Ground state of 3 logarithmic charges on the interval (−1, 3) beside 3 fixed charges

3 classical unit charges move on the interval (−1, 3), with the pair energy −ln|x − x′|. Each also has the energy U(x) = −2 ln|x + 1| − (3/2) ln|x| − ln|x − 3|, from a charge 2 fixed at −1, a charge 3/2 fixed at 0 and a charge 1 fixed at 3. Find the lowest energy E₀, and how many charges lie on each side of 0.

Bounds, including the cost of any other n, are rounded outwards (lower ones down, upper ones up). Gaps come from the printed bounds.

With the order fixed, and the number n of charges left of 0, every term is convex, so the energy lies above its tangent plane and a stationary point is that sector's minimum. Following Stieltjes, let y = Π(x − x_i). The force on x_i from the other mobile charges is y″/(2y′), and must equal U′ = −2/(x + 1) − (3/2)/x − 1/(x − 3). So (x³ − 2x² − 3x)y″ + (9x² − 16x − 9)y′ vanishes at all 3 zeros of y, and is a multiple of y. The leading power fixes the factor as 33x + λ, with λ still free.

Moving 33xy to the left leaves a tridiagonal eigenvalue problem for λ:
1 ↦ −33x
x ↦ −24x² − 16x − 9
x² ↦ −13x³ − 36x² − 24x
x³ ↦ −60x³ − 45x²
The leading minors of λ minus this matrix, by the three-term recursion, are
λ
λ² + 16λ − 297
λ³ + 52λ² − 297λ − 10692
λ⁴ + 112λ³ + 2238λ² − 37872λ − 467775

The last has 4 real roots. Each gives a y with a different n, as isolating its zeros in interval arithmetic shows, so every sector is covered. Σx and E use the unrounded zeros.
λ | Σx | zeros | n | E, at least
−78.134 | −1.395 | −0.74, −0.461, −0.194 | 3 | 7.9148
−40.305 | 1.515 | −0.651, −0.299, 2.465 | 2 | −1.5403
−9.386 | 3.893 | −0.503, 1.777, 2.62 | 1 | −6.7733
15.825 | 5.833 | 1.121, 2.021, 2.69 | 0 | −8.418678
Each sector attains its E, so −8.418678 ≤ E₀ ≤ −8.418677, with n = 0. Any other n costs at least 1.6 more. For n = 0, y ≈ x³ − 5.833x² + 10.72x − 6.097.

Cluster bounds, for comparison. Averaging over all subsets of m charges, E is 6/(m(m − 1)) times the mean energy of a subset in the weaker field tU, with t = (m − 1)/2. The same equation gives a subset's minimum. The last column is the gap per pair, relative to the unit coupling.
m | t | best positions | minimum | factor | lower bound | gap
2 | 1/2 | 1.27, 2.617 | −3.09829 | 3 | −9.295 | 29%